Lowest level of a quantum-well structure with 250 meV barriers

In this cross-section the outer rectangles reach to infinity. The inner columns are 8, 4 and 4 nm wide, and the inner rows, from the top, 5 and 8 nm high.

  1    2    3    4    5
  6   [7]  [8]  [9]  10
 11  [12] [13] [14] [15]
 16   17  [18]  19   20

Brackets mark the well material, with V = 0 and effective mass m = 0.045. Elsewhere V = 250 meV and m = 0.08. Bound the lowest level E of −∇·c∇ + V in the plane, where c = (38.1/m) meV·nm², and its binding energy below the continuum of the quantum wells. Where is the coarse lower bound's slack?

Bounds, including those on the binding energy, are rounded outwards (lower ones down, upper ones up). Gaps and binding energies come from the printed bounds.

In meV and nm, c = 846.7 in the well and 476.3 outside. Motion along any one column or row costs at least that line's one-dimensional lowest level ε.

line | well widths | ε ≥
column 1, 6, 11, 16 | no well | 250
column 2, 7, 12, 17 | 13 nm | 26.1
column 3, 8, 13, 18 | unbounded | 0
column 4, 9, 14, 19 | 13 nm | 26.1
column 5, 10, 15, 20 | 8 nm | 50.6
row 1, 2, 3, 4, 5 | no well | 250
row 6, 7, 8, 9, 10 | 16 nm | 19.1
row 11, 12, 13, 14, 15 | unbounded | 0
row 16, 17, 18, 19, 20 | 4 nm | 107.4

The outermost lines put the continuum's edge between 50.6960 and 50.6961. With ε as the potential along the other axis, and the smaller c throughout, the adiabatic bound is E ≥ 25.5 by columns and 21.5 by rows. Hard walls around a 16×13 nm rectangle give E ≤ 846.7×425π²/43264 ≤ 82.1, too high to show binding.

Hersch's method gives each shared border its own number p, and adds p∫ψ² over that border to the energy on one side and −p∫ψ² on the other, which changes nothing in total. Each rectangle then separates into intervals with these Robin coefficients at their ends (c∂ψ/∂n + pψ = 0), and E is at least the lowest rectangle's level. The table gives each interval's two coefficients and its ground state, with rounded constants and coordinates measured within the rectangle, and adds up the exact levels, each rounded down.

rectangle | x ends: ground state | y ends: ground state | level ≥
1 | (open, −224): exp(0.470x) | (−224, open): exp(−0.470y) | 250 − 105.4 − 105.4 = 39.2
2 | (224, −12): sin(0.138x + 0.29) | (−324, open): exp(−0.680y) | 250 + 9.0 − 220.5 = 38.5
3 | (12, 24): cos(0.135x − 0.18) | (−324, open): exp(−0.680y) | 250 + 8.7 − 220.5 = 38.2
4 | (−24, 276): sin(0.242(4−x) + 0.40) | (−338, open): exp(−0.710y) | 250 + 27.9 − 239.9 = 38.0
5 | (−276, open): exp(−0.580x) | (−156, open): exp(−0.328y) | 250 − 160.0 − 51.1 = 38.9
6 | (open, −328): exp(0.689x) | (−30, 224): sin(0.174(5−y) + 0.35) | 250 − 225.9 + 14.3 = 38.4
7 | (328, −22): sin(0.131x + 0.33) | (−48, 324): sin(0.166(5−y) + 0.41) | 14.5 + 23.4 = 37.9
8 | (22, 40): cos(0.133x − 0.19) | (−50, 324): sin(0.164(5−y) + 0.40) | 15.0 + 22.7 = 37.7
9 | (−40, 198): cos(0.168x + 0.27) | (−76, 338): sin(0.130(5−y) + 0.32) | 23.9 + 14.4 = 38.3
10 | (−198, open): exp(−0.416x) | (−248, 156): cosh(0.522(5−y) + 0.74) | 250 − 82.4 − 129.8 = 37.8
11 | (open, −330): exp(0.693x) | (294, 30): sin(0.197y + 0.31) | 250 − 228.7 + 18.4 = 39.7
12 | (330, −32): sin(0.121x + 0.30) | (268, 48): sin(0.173y + 0.50) | 12.3 + 25.4 = 37.7
13 | (32, 34): cos(0.138x − 0.27) | (182, 50): cos(0.160y − 0.93) | 16.0 + 21.7 = 37.7
14 | (−34, 90): cos(0.106x + 0.36) | (250, 76): sin(0.184y + 0.56) | 9.5 + 28.5 = 38.0
15 | (−90, open): exp(−0.106x) | (316, 248): sin(0.237y + 0.57) | −9.6 + 47.5 = 37.9
16 | (open, −120): exp(0.252x) | (open, −294): exp(0.617y) | 250 − 30.3 − 181.5 = 38.2
17 | (120, −170): cosh(0.357x + 0.88) | (open, −268): exp(0.563y) | 250 − 60.9 − 150.9 = 38.2
18 | (170, 184): cos(0.302x − 0.59) | (open, −182): exp(0.215y) | 77.4 − 39.2 = 38.2
19 | (−184, 26): cosh(0.409(4−x) + 0.13) | (open, −250): exp(0.525y) | 250 − 79.9 − 131.3 = 38.8
20 | (−26, open): exp(−0.0546x) | (open, −316): exp(0.664y) | 250 − 1.5 − 209.7 = 38.8

Hence E ≥ 37.7, set by rectangles 8, 12 and 13. Subdividing tightens this. Each row below uses the optimal p on its grid for the lower bound, and Rayleigh–Ritz with piecewise biquadratic functions for the upper one. Those end in exponential tails.

parts per inner side | per open side | numbers p | lower | upper | gap/binding | time
1 | 1 | 31 | 37.97 | 41.36 | 29% | 9 ms
2 | 2 | 142 | 38.65 | 39.11 | 3.9% | 30 ms
4 | 4 | 604 | 38.826 | 38.919 | 0.79% | 60 ms
8 | 8 | 2488 | 38.882 | 38.906 | 0.20% | 0.3 s
16 | 17 | 10676 | 38.8980 | 38.9040 | 0.051% | 1.8 s

It binds by 11.7920 to 11.7981 meV (the table divides by the first), where the adiabatic bound allows 25.2 and the certificate 13.0.

With undivided rectangles, the best p makes all 20 levels equal, and their Lagrange multipliers act as probabilities. On the best trial state the 20 inequalities have a total slack of 38.9040 − 37.97 ≈ 0.93. The shares, uncertified, are:

rectangle | multiplier | trial probability | slack
12 | 21.4% | 22.3% | 3.2%
13 | 20.5% | 21.1% | 2.3%
14 | 15.4% | 15.4% | 5.2%
15 | 12.9% | 11.4% | 9.9%
7 | 9.5% | 9.9% | 0.1%
8 | 8.3% | 8.5% | 0.7%
9 | 5.3% | 5.1% | 5.3%
18 | 2.6% | 2.0% | 8.3%
10 | 0.8% | 0.9% | 31.0%
17 | 0.7% | 0.8% | 18.8%
19 | 0.6% | 0.7% | 12.7%
20 | 0.5% | 0.4% | 0.6%
5 | <0.1% | <0.1% | 0.7%
16 | <0.1% | <0.1% | 0.5%
the other six together | 1.5% | 1.5% | 0.7%